NO¹⁴⁺ at a bond length of 4, lowest δ state: bounding the electron's mean position along the axis from both sides by a moment bootstrap

An electron moves around two fixed nuclei on the z axis: A, of charge 8, at z = −2, and B, of charge 7, at z = 2. Its distances are a from A and b from B. E is the lowest level with angular momentum 2 about the z axis. In atomic units, without the constant Coulomb energy between A and B,
  H = −∇²/2 + V, with V = −8/a − 7/b.
Take it as known from a trial state that E ≤ −5.27509. The trial state's other means are not bounds, however. The task is to bound the electron's mean position along the axis in the exact state, without a basis set.

The configurations are |a − b| ≤ 4 ≤ a + b. Let c = (a² + b² − 16)/(2ab), the cosine of the angle between the directions to A and B. The lowest state is unique and has no nodes beyond those that its symmetry forces, so it is χ times a function of a and b, where χ = (x + iy)². As ∇²χ = 0, ∇²(χf) = χΔf, where Δf = ∇²f + 2∇χ·∇f/χ. Then
  |∇a|² = 1, |∇b|² = 1, ∇a·∇b = c, Δa = 6/a, Δb = 6/b.
The quantity to bound is the mean of O = a²/8 − b²/8. In the trial state, which comes from a large variational calculation, this mean is about −1.85 (computed).

Let ψ be the lowest state, ⟨X⟩ the mean of X with weight |ψ|², and g = ∇ ln(ψ/χ). For any function f, ⟨f(H − E)⟩ = 0, which after integrating by parts reads
  ⟨f|g|²/2 + f(V − E) − Δf/4⟩ = 0.
For any vector field Y, integrating by parts gives
  ⟨Y·g + div Y/2⟩ = 0,
where div includes the weight |χ|², so that div(h∇v) = ∇h·∇v + hΔv. Here Y and ∇f must stay bounded near the charges, have no jumps, and grow at most like a power, so that no boundary term is left. The bootstrap keeps a few of these identities, forgets that they come from a wave function, and allows any probability distribution of the configuration and of g that satisfies them. The bound is the most extreme mean of any allowed distribution. An identity that this distribution already satisfies can't improve it alone. One that it violates may not either, if other distributions tie with it. To prove a bound, add the identities with multipliers, so that f and Y become sums. Completing the square in g gives
  ⟨f(V − E) − Δf/4 + div Y/2 − |Y|²/(2f)⟩ ≤ 0, provided that f ≥ 0.
As f ≥ 0, this stays true with E raised to −5.27509. Call the function in these brackets U. Then if O + U ≥ C everywhere, ⟨O⟩ ≥ C, and if O − U ≤ C everywhere, ⟨O⟩ ≤ C. “Proved” means that this was verified rigorously for all configurations by Bernstein subdivision. Proved bounds are rounded outwards. Limits are for ε → 0⁺, and a vanishing probability can still add to a mean that is large there. The distributions are rounded, so they meet even the kept identities only to within about 3% of their terms.

Each round scans a list of 27 simple identities (26 for the upper bound) for single additions, taking each f with its matching Y. It also looks for groups, by adding all the identities up to some degree and, if they gain, dropping the least useful in turn. It sets aside additions that gain too little, are numerically doubtful, or would bring more than 6 new identities or 14 in all. Of the rest it keeps the one with the largest estimate of ln(old gap/new gap)/(n + 1), even if another has a better bound. Here n is the number of identities added, and the gap is to the trial state's mean of O. Any other additions shown are picked afterwards, and only if their bounds are worse and don't nearly tie. The tests on the distributions also come afterwards, and play no part in the choice.

First the lower bound. Start with (1), (2) and (3):
  (1) f = 1: ⟨|g|²⟩/2 − 8⟨1/a⟩ − 7⟨1/b⟩ − E = 0.
  (2) Y = ∇a: ⟨∇a·g⟩ + 3⟨1/a⟩ = 0.
  (3) Y = ∇b: ⟨∇b·g⟩ + 3⟨1/b⟩ = 0.
No bound is found with these alone, so the search first adds (4) and (5):
  (4) f = b: ⟨b|g|²⟩/2 − 3⟨1/b⟩/2 − 7 − 8⟨b/a⟩ − E⟨b⟩ = 0.
  (5) Y = b∇a: ⟨b∇a·g⟩ + 3⟨b/a⟩ + ⟨c⟩/2 = 0.
With f = 0.0006 + 0.66b and Y = (1.8b − 0.15)∇a + 0.41∇b, ⟨O⟩ ≥ −2.11 is proved.

Round 1. Some of the candidate identities:
  (6) Y = b∇b: ⟨b∇b·g⟩ + 7/2 = 0.
  (7) f = a²: ⟨a²|g|²⟩/2 − 7/2 − 7⟨a²/b⟩ − 8⟨a⟩ − E⟨a²⟩ = 0.
  (8) Y = a²∇a: ⟨a²∇a·g⟩ + 4⟨a⟩ = 0.
  (9) Y = a²∇b: ⟨a²∇b·g⟩ + 3⟨a²/b⟩ + ⟨ac⟩ = 0.
Adding identities to those kept so far would give (computed):
  (6): ⟨O⟩ ≥ −1.937
  (7), (8) and (9): ⟨O⟩ ≥ −1.979
Keep (6). With f = 0.006 + 0.91b and Y = (2.6b − 0.6)∇a + (0.88 − 0.042b)∇b, ⟨O⟩ ≥ −1.94 is proved.
The allowed distribution with the smallest ⟨O⟩ is about this one (computed), which no wave function has:
  probability 0.916 at a = 1.09, b = 4.06 (on the side of A), with g = −2.69∇a − 0.19∇b
  probability 0.06 at a = 1.3, b = 5.3 (on the axis, on the side of A), with g = −2.73∇a − 0.14∇b
  probability 0.02 at a = 2.35, b = 1.65 (between A and B, on the side of B), with g = −2.45∇a − 0.54∇b
  probability 0.004 at a = 3.8, b = 0.2 (between A and B, on the side of B), with g = 0.43∇a − 4.64∇b

Round 2. Some of the candidate identities, tested on this distribution with E = −5.27509:
  (10) f = b²: ⟨b²|g|²⟩/2 − 7/2 − 8⟨b²/a⟩ − 7⟨b⟩ − E⟨b²⟩ = 0.
    Here the left side is 63 − 4 − 121 − 28 + 89 ≈ −1.
  (11) Y = b²∇a: ⟨b²∇a·g⟩ + 3⟨b²/a⟩ + ⟨bc⟩ = 0.
    Here the left side is −46.1 + 45.5 + 1.0 ≈ 0.4.
  (12) Y = b²∇b: ⟨b²∇b·g⟩ + 4⟨b⟩ = 0.
    Here the left side is −15.3 + 16.3 ≈ 1.0.
  (13) Y = a∇a: ⟨a∇a·g⟩ + 7/2 = 0.
    Here the left side is −2.96 + 3.50 ≈ 0.54.
  (14) f = ab: ⟨ab|g|²⟩/2 − 3⟨a/b⟩/2 − 3⟨b/a⟩/2 − 7⟨a⟩ − 8⟨b⟩ − ⟨c⟩/2 − E⟨ab⟩ = 0.
    Here the left side is 17.0 − 0.5 − 5.5 − 8.0 − 32.6 − 0.1 + 24.0 ≈ −5.7.
  (15) Y = ab∇a: ⟨ab∇a·g⟩ + 7⟨b⟩/2 + ⟨ac⟩/2 = 0.
    Here the left side is −12.4 + 14.2 + 0.1 ≈ 1.9.
  (16) Y = ab∇b: ⟨ab∇b·g⟩ + 7⟨a⟩/2 + ⟨bc⟩/2 = 0.
    Here the left side is −3.88 + 3.99 + 0.49 ≈ 0.60.
Adding identities to those kept so far would give (computed):
  (10), (11) and (12): ⟨O⟩ ≥ −1.928
  (13): ⟨O⟩ ≥ −1.905
  (14), (15) and (16): ⟨O⟩ ≥ −1.910
Keep (13). With f = 1.001b and Y = (−0.922 + 0.07a + 2.9b)∇a + (1.052 − 0.054b)∇b, ⟨O⟩ ≥ −1.907 is proved.
The allowed distribution with the smallest ⟨O⟩ is about this one (computed), which no wave function has:
  probability 0.935 at a = 1.17, b = 4.09 (on the side of A), with g = −2.69∇a − 0.2∇b
  probability 0.041 at a = 2.9, b = 1.6 (on the side of B), with g = −2.45∇a − 0.6∇b
  probability 0.024 at a = 4, b = 8 (on the axis, on the side of A), with g = −2.82∇a − 0.077∇b
  probability 0.083ε at a = ε, b = 4 + ε (at A), with g = −2.67∇a − 0.21∇b

Round 3. Some of the candidate identities, tested on this distribution with E = −5.27509:
  (17) f = a: ⟨a|g|²⟩/2 − 3⟨1/a⟩/2 − 8 − 7⟨a/b⟩ − E⟨a⟩ = 0.
    Here the left side is 4.80 − 1.35 − 8.00 − 2.48 + 6.90 ≈ −0.13.
  (18) Y = a∇b: ⟨a∇b·g⟩ + 3⟨a/b⟩ + ⟨c⟩/2 = 0.
    Here the left side is −1.06 + 1.06 + 0.10 ≈ 0.10.
  (14) as above.
    Here the left side is 20.5 − 0.5 − 5.5 − 9.2 − 32.7 − 0.1 + 28.7 ≈ 1.2.
  (15) as above.
    Here the left side is −14.9 + 14.3 + 0.1 ≈ −0.5.
  (9) as above.
    Here the left side is −1.87 + 1.73 + 0.27 ≈ 0.13.
  (16) as above.
    Here the left side is −5.62 + 4.58 + 0.50 ≈ −0.54.
  (7) as above.
    Here the left side is 7.2 − 3.5 − 4.0 − 10.5 + 10.6 ≈ −0.2.
  (8) as above.
    Here the left side is −5.34 + 5.24 ≈ −0.10.
Adding identities to those kept so far would give (computed):
  (9), (14), (15), (16), (17) and (18): ⟨O⟩ ≥ −1.861
  (18): ⟨O⟩ ≥ −1.899
  (17) and (18): ⟨O⟩ ≥ −1.899
  (7), (8) and (9): ⟨O⟩ ≥ −1.902
Keep (9), (14), (15), (16), (17) and (18). Leaving one of them out would give, for example (computed):
  (9), (14), (15), (17) and (18) alone: ⟨O⟩ ≥ −1.886
  (14), (15), (16), (17) and (18) alone: ⟨O⟩ ≥ −1.872
With f = 3.5508 − 0.86a + 1.168b + 0.097ab and Y = (7.706 − 2.48a + 3.5b + 0.3ab)∇a + (1.2708 + 0.84a − 0.022b − 0.05a² − 0.07ab)∇b, ⟨O⟩ ≥ −1.8616 is proved.
One more round was tried, but did not end in a better proved bound.

Now the upper bound. Start with (1), (2) and (3).
No bound is found with these alone, so the search first adds (17) and (18).
With f = 0.77a and Y = 1.1∇a + (2a − 0.6)∇b, ⟨O⟩ ≤ 0.6 is proved.

Round 1. Adding identities to those kept so far would give (computed):
  (6): no gain (meaning under about 1% of what is left to gain)
  (13): ⟨O⟩ ≤ −0.04
  (7), (8) and (9): ⟨O⟩ ≤ −1.10
Keep (7), (8) and (9). Leaving one of them out would give, for example (computed):
  (7) and (8) alone: ⟨O⟩ ≤ 0.04
With f = 2.13 − 0.43a + 0.4a² and Y = (5.5 − 0.08a²)∇a + (0.7 − a + 1.2a²)∇b, ⟨O⟩ ≤ −1.06 is proved.
The allowed distribution with the largest ⟨O⟩ is about this one (computed), which no wave function has:
  probability 0.808 at a = 1.27, b = 3.86 (on the side of A), with g = −2.41∇a − 0.61∇b
  probability 0.19 at a = 4, b = 2.5 (on the side of B), with g = −0.62∇a − 2.33∇b
  probability 0.002 at a = 3.975, b = 0.025 (between A and B, on the side of B), with g = −0.63∇a − 2.33∇b
  probability 0.059ε at a = ε, b = 4 + ε (at A), with g = −2.58∇a − 0.33∇b

Round 2. Some of the candidate identities, tested on this distribution with E = −5.27509:
  (12) as above.
    Here the left side is −11.9 + 14.4 ≈ 2.5.
  (19) f = a²b: ⟨a²b|g|²⟩/2 − 3⟨a²/b⟩/2 − 7⟨b⟩/2 − 7⟨a²⟩ − 8⟨ab⟩ − ⟨ac⟩ − E⟨a²b⟩ = 0.
    Here the left side is 41.5 − 4.2 − 12.6 − 30.6 − 46.9 − 0.3 + 66.6 ≈ 13.5.
  (20) Y = a²b∇a: ⟨a²b∇a·g⟩ + 4⟨ab⟩ + ⟨a²c⟩/2 = 0.
    Here the left side is −22.5 + 23.4 + 0.5 ≈ 1.4.
  (21) Y = a²b∇b: ⟨a²b∇b·g⟩ + 7⟨a²⟩/2 + ⟨abc⟩ = 0.
    Here the left side is −22.9 + 15.3 + 0.8 ≈ −6.8.
  (6) as above.
    Here the left side is −3.49 + 3.50 ≈ 0.01.
  (13) as above.
    Here the left side is −3.52 + 3.50 ≈ −0.02.
Adding identities to those kept so far would give (computed):
  (12): ⟨O⟩ ≤ −1.11
  (19), (20) and (21): ⟨O⟩ ≤ −1.29
  (6): no gain
  (13): ⟨O⟩ ≤ −1.11
Keep (19), (20) and (21). Leaving one of them out would give, for example (computed):
  (19) and (20) alone: ⟨O⟩ ≤ −1.14
  (19) and (21) alone: ⟨O⟩ ≤ −1.12
With f = 3.43 − 0.3a + 0.64a² + 0.001a²b and Y = (9 − 0.5a² + 0.4a²b)∇a + (0.2 + 0.8a + 2a² − 0.4a²b)∇b, ⟨O⟩ ≤ −1.27 is proved.
The allowed distribution with the largest ⟨O⟩ is about this one (computed), which no wave function has:
  probability 0.8488 at a = 1.23, b = 3.96 (on the side of A), with g = −2.64∇a − 0.45∇b
  probability 0.13 at a = 4.13, b = 1.25 (on the side of B), with g = −0.686∇a − 2.22∇b
  probability 0.021 at a = 0.6, b = 3.4 (between A and B, on the side of A), with g = −2.67∇a − 0.26∇b
  probability 0.0002 at a = 17, b = 17.1 (on the side of A), with g = −9.78∇a + 7.36∇b
  probability 0.081ε at a = ε, b = 4 + ε (at A), with g = −2.62∇a − 0.058∇b

Round 3. Some of the candidate identities, tested on this distribution with E = −5.27509:
  (4) as above.
    Here the left side is 13.3 − 0.5 − 7.0 − 25.7 + 19.0 ≈ −0.9.
  (5) as above.
    Here the left side is −9.44 + 9.65 + 0.06 ≈ 0.27.
Adding identities to those kept so far would give (computed):
  (4) and (5): ⟨O⟩ ≤ −1.48
Keep (4) and (5). Leaving one of them out would give, for example (computed):
  (4) alone: ⟨O⟩ ≤ −1.39
  (5) alone: ⟨O⟩ ≤ −1.36
With f = 6.247 − 0.25a − 1.15b + 0.47a² + 0.009a²b and Y = (14.67 − 2.6b − 0.7a² + 0.38a²b)∇a + (0.29 − 0.29a + 2.1a² − 0.4a²b)∇b, ⟨O⟩ ≤ −1.46 is proved.
One more round was tried, but did not end in a better proved bound.

Together, −1.8616 ≤ ⟨O⟩ ≤ −1.46.